The first gap of a non-separable three-dimensional optical lattice, without searching the zone

An atom in the infinite continuum has H = −(∂x² + 2∂y² + ∂z²) + V, of period 2π in each coordinate, with

V = −0.6 C₁ − 0.6 C₂ − 0.6 C₃ − 0.3 C₄ + 0.4 C₅ + 0.3 C₆ + 0.4 C₇ + 0.3 C₈
C₁ = cos x
C₂ = cos y
C₃ = cos z
C₄ = cos x cos y
C₅ = cos y cos z
C₆ = cos x cos 2y
C₇ = cos y cos 2z
C₈ = cos x cos y cos 2z

All quantities are dimensionless, and Eₙ(k) is the nth Bloch level. Bound Δ = min E₂(k) − max E₁(k).

Bounds are rounded outwards (lower ones down, upper ones up). Percentages and bounds on Δ come from the printed numbers.

First compare with separable potentials. For factors in [−1, 1], a product falls short of 1 by at most the sum of their shortfalls, and is at most the mean of their squares. Both bounds are exact at the origin:

−1 + cos x + cos y ≤ C₄ ≤ 1/2 + (1/4) cos 2x + (1/4) cos 2y
−1 + cos y + cos z ≤ C₅ ≤ 1/2 + (1/4) cos 2y + (1/4) cos 2z
−1 + cos x + cos 2y ≤ C₆ ≤ 1/2 + (1/4) cos 2x + (1/4) cos 4y
−1 + cos y + cos 2z ≤ C₇ ≤ 1/2 + (1/4) cos 2y + (1/4) cos 4z
−2 + cos x + cos y + cos 2z ≤ C₈ ≤ 1/2 + (1/6) cos 2x + (1/6) cos 2y + (1/6) cos 4z
V ≥ V₋ = −1.85 − 0.075 cos 2x + 0.5 cos y + 0.225 cos 2y − 0.2 cos z + 0.7 cos 2z
V ≤ V₊ = 1 − 0.9 cos x + 0.125 cos 2x − 0.9 cos y + 0.25 cos 2y + 0.075 cos 4y − 0.6 cos z + 0.1 cos 2z + 0.15 cos 4z

Their bands are sums of one-dimensional bands, whose edges are periodic or antiperiodic levels. Leaving out the constants:

axis | V₋: band 1 starts above | V₋: band 2 starts above | V₊: band 1 ends below
x | −0.001 | 0.249 | −0.259
y | −0.060 | 0.714 | 0.026
z | −0.073 | 0.231 | −0.077

So E₁ ≤ 1 − 0.259 + 0.026 − 0.077 = 0.69 and, exciting along x, E₂ ≥ −1.85 + 0.249 − 0.06 − 0.073 = −1.734. These bounds overlap, so they don't decide whether there is a gap.

Next put walls at x, y, z = ±π. Every Bloch state is allowed by free (Neumann) walls, and every state within hard (Dirichlet) walls obeys any Bloch condition. So at all k, E₂ is at least the second free level N₂, and E₁ at most the first hard level D₁. The box's states separate by parity. Term by term V ≥ −(0.6×1 + 0.6×1 + 0.6×1 + 0.3×1 + 0.4×1 + 0.3×1 + 0.4×1 + 0.3×1) = −3.5, and subdividing the cell proves V ≥ v = −1.91.

The factor cosⁿ(x/2) vanishes on the walls, and has ⟨−∂x²⟩ = n²/(8n − 4) and ⟨cos hx⟩ = n!²/[(n − h)!(n + h)!]. The product with n = 2, 1 and 1 has kinetic energy 1/3 + 1/2 + 1/4, and ⟨C₁⟩ = 2/3, ⟨C₂⟩ = 1/2, ⟨C₃⟩ = 1/2, ⟨C₄⟩ = 1/3, ⟨C₅⟩ = 1/4, ⟨C₆⟩ = 0, ⟨C₇⟩ = 0 and ⟨C₈⟩ = 0. So D₁ ≤ 0.084.

N₂ is the least of the second all-even free level and the other parities' lowest ones.

In large bases of sines and cosines, Ritz's method and a Schur complement, with V ≥ −1.91 on the omitted functions, give:

walls | first function | its energy | lowest level | second level
free | 1 | 0 | [−0.416, −0.415] | [0.801, 0.802]
free | sin(z/2) | 0.55 | [0.12506, 0.12507] | –
free | sin(y/2) | 0.8 | [0.365, 0.366] | –
free | sin(x/2) | 0.55 | [0.293, 0.294] | –
free | sin(y/2) sin(z/2) | 1.45 | [1.218, 1.219] | –
free | sin(x/2) sin(z/2) | 1.1 | [0.871, 0.872] | –
free | sin(x/2) sin(y/2) | 1.275 | [0.950, 0.951] | –
free | sin(x/2) sin(y/2) sin(z/2) | 1.925 | [1.798, 1.799] | –
hard | cos(x/2) cos(y/2) cos(z/2) | 0.125 | [0.04129, 0.04130] | –

So N₂ ≥ 0.12506, from the sin(z/2) level, D₁ ≤ 0.04130, and Δ ≥ 0.08376. Conversely, E₂ ≤ 0.12507 at k = (0, 0, 1/2) and E₁ ≥ 0.04129 at (1/2, 1/2, 1/2), so Δ ≤ 0.08378. Reflected in the walls, a box's states are Bloch states, and here the walls lose nothing within the precision. Smaller bases, with at least one function for each level, fall short of that upper bound on Δ as follows.

kinetic energy up to | free functions | N₂ ≥ | D₁ ≤ | Δ ≥ | relative shortfall | time
1 | 10 | −0.84 | 0.13 | −0.97 | 1258% | 37 ms
2.5 | 26 | 0.00 | 0.13 | −0.13 | 255% | 0.1 s
5 | 59 | 0.119 | 0.058 | 0.061 | 27% | 54 ms
10 | 138 | 0.1249 | 0.0448 | 0.0801 | 4.4% | 0.1 s
20 | 343 | 0.12506 | 0.04131 | 0.08375 | 0.036% | 71 ms
40 | 907 | 0.12506 | 0.04130 | 0.08376 | 0.024% | 0.3 s

Moving one pair of walls to 0 and 2π gives N₂ ≥ −0.356 and D₁ ≤ 0.77 for x; N₂ ≥ −0.132 and D₁ ≤ 0.493 for y; N₂ ≥ −0.325 and D₁ ≤ 0.358 for z. Each of these fails to separate the bands.